Concavity in a coupling for hard-core bosons on a strip of three triangles

The bonds ⟨ij⟩ are 1–2, 1–3, 2–3, 2–4, 3–4, 3–5, 4–5. N bosons, at most one to a site, have H = Σ [V nᵢnⱼ − t(bᵢ†bⱼ + bⱼ†bᵢ)]. Bound the lowest eigenvalue E(V) over the whole range given, and at its midpoint the ground-state mean O of dH/dV, which is Σ nᵢnⱼ.
  (a) N = 2; t = 1 on 2–3, 3–4 and 3 elsewhere; 1 ≤ V ≤ 5
  (b) N = 2; t = 3; −5 ≤ V ≤ 1
  (c) N = 2; t = 3 on 1–3, 2–4, 3–5 and 1 elsewhere; 1 ≤ V ≤ 7

Bounds are rounded outwards (lower ones down, upper ones up). Percentages come from the rounded numbers as printed.

(a) No off-diagonal element is positive, so by Perron–Frobenius some ground state is nonnegative and has every symmetry. Up to the site permutation (1 5)(2 4), the amplitudes (with their weights) are ψ₁ on 11000 (2), ψ₂ on 10100 (2), ψ₃ on 10010 (2), ψ₄ on 10001 (1), ψ₅ on 01100 (2), ψ₆ on 01010 (1). The weight w counts the configurations that share an amplitude. H is symmetric for the squared norm Σ wψ², and ⟨H⟩ = Σ wψ(Hψ)/Σ wψ². On the amplitudes, H acts as
  (Hψ)₁ = Vψ₁ − ψ₂ − 3ψ₃ − 3ψ₅
  (Hψ)₂ = −ψ₁ + Vψ₂ − ψ₃ − 3ψ₄ − 3ψ₅
  (Hψ)₃ = −3ψ₁ − ψ₂ − 3ψ₄ − 3ψ₅ − 3ψ₆
  (Hψ)₄ = −6ψ₂ − 6ψ₃
  (Hψ)₅ = −3ψ₁ − 3ψ₂ − 3ψ₃ + (−3 + V)ψ₅ − ψ₆
  (Hψ)₆ = −6ψ₃ − 2ψ₅ + Vψ₆

For any positive ψ, the lowest level is a weighted average of the entry-by-entry ratios Hψ/ψ, as the overlap of ψ with that nonnegative ground state shows. So the least ratio is a lower bound (Barta). Barta's bound at the two ends:
  at V = 1, ψ = (31, 35, 54, 53, 49, 38) gives Hψ = (−313, −356, −548, −534, −496, −384) and E ≥ −356/35 ≥ −10.18
  at V = 5, ψ = (22, 27, 55, 59, 33, 30) gives Hψ = (−181, −218, −459, −492, −276, −246) and E ≥ −92/11 ≥ −8.37
A minimum of linear functions is concave, so in between E lies above the chord through these bounds: E ≥ −10.6325 + 0.4525V.

The trial state (7, 8, 15, 15, 11, 9) gives
  E ≤ [−1204 − 1600 − 4020 − 2070 − 2904 − 1008 + (98 + 128 + 242 + 81)V]/(98 + 128 + 450 + 225 + 242 + 81) = (−12806 + 549V)/1224,
so −9.275 ≤ E(3) ≤ −9.11. The midpoint's ground state is a trial state at both ends, so E(midpoint ± s) ≤ E(midpoint) ± sO. Thus (−8.37 + 9.11)/2 ≤ O ≤ (−9.11 + 10.18)/2, or 0.370 ≤ O ≤ 0.535. Numerically (uncertified) E(3) ≈ −9.120 and O ≈ 0.454, so the range is 36% of |O|.

(b) Now
  (Hψ)₁ = Vψ₁ − 3ψ₂ − 3ψ₃ − 3ψ₅
  (Hψ)₂ = −3ψ₁ + Vψ₂ − 3ψ₃ − 3ψ₄ − 3ψ₅
  (Hψ)₃ = −3ψ₁ − 3ψ₂ − 3ψ₄ − 3ψ₅ − 3ψ₆
  (Hψ)₄ = −6ψ₂ − 6ψ₃
  (Hψ)₅ = −3ψ₁ − 3ψ₂ − 3ψ₃ + (−3 + V)ψ₅ − 3ψ₆
  (Hψ)₆ = −6ψ₃ − 6ψ₅ + Vψ₆

Barta's bound at the two ends:
  at V = −5, ψ = (36, 42, 39, 30, 58, 50) gives Hψ = (−597, −699, −648, −486, −965, −832) and E ≥ −233/14 ≥ −16.65
  at V = 1, ψ = (27, 34, 44, 38, 42, 39) gives Hψ = (−333, −419, −540, −468, −516, −477) and E ≥ −37/3 ≥ −12.34
The chord gives E ≥ −13.06 + 0.718V, with its left end kept and its slope rounded down.

The trial state (8, 10, 11, 9, 13, 12) gives
  E ≤ [−1632 − 2460 − 3432 − 1134 − 4212 − 1728 + (128 + 200 + 338 + 144)V]/(128 + 200 + 242 + 81 + 338 + 144) = (−14598 + 810V)/1133,
so −14.496 ≤ E(−2) ≤ −14.31. The ends then give (−12.34 + 14.31)/3 ≤ O ≤ (−14.31 + 16.65)/3, or 0.656 ≤ O ≤ 0.780. Numerically E(−2) ≈ −14.318 and O ≈ 0.724, so the range is 17% of |O|.

(c) Now
  (Hψ)₁ = Vψ₁ − ψ₂ − 3ψ₃ − 3ψ₅
  (Hψ)₂ = −ψ₁ + Vψ₂ − ψ₃ − 3ψ₄ − ψ₅
  (Hψ)₃ = −3ψ₁ − ψ₂ − ψ₄ − 3ψ₅ − ψ₆
  (Hψ)₄ = −6ψ₂ − 2ψ₃
  (Hψ)₅ = −3ψ₁ − ψ₂ − 3ψ₃ + (−3 + V)ψ₅ − ψ₆
  (Hψ)₆ = −2ψ₃ − 2ψ₅ + Vψ₆

Barta's bound at the two ends:
  at V = 1, ψ = (34, 25, 42, 31, 48, 21) gives Hψ = (−261, −192, −323, −234, −370, −159) and E ≥ −185/24 ≥ −7.71
  at V = 7, ψ = (26, 25, 59, 57, 34, 16) gives Hψ = (−122, −115, −278, −268, −160, −74) and E ≥ −278/59 ≥ −4.72
The chord gives E ≥ −8.208 + 0.498V, with its left end kept and its slope rounded down.

The trial state (8, 7, 14, 12, 11, 5) gives
  E ≤ [−1312 − 966 − 2268 − 840 − 2442 − 250 + (128 + 98 + 242 + 25)V]/(128 + 98 + 392 + 144 + 242 + 25) = (−8078 + 493V)/1029,
so −6.216 ≤ E(4) ≤ −5.93. The ends then give (−4.72 + 5.93)/3 ≤ O ≤ (−5.93 + 7.71)/3, or 0.403 ≤ O ≤ 0.594. Numerically E(4) ≈ −5.937 and O ≈ 0.497, so the range is 38% of |O|.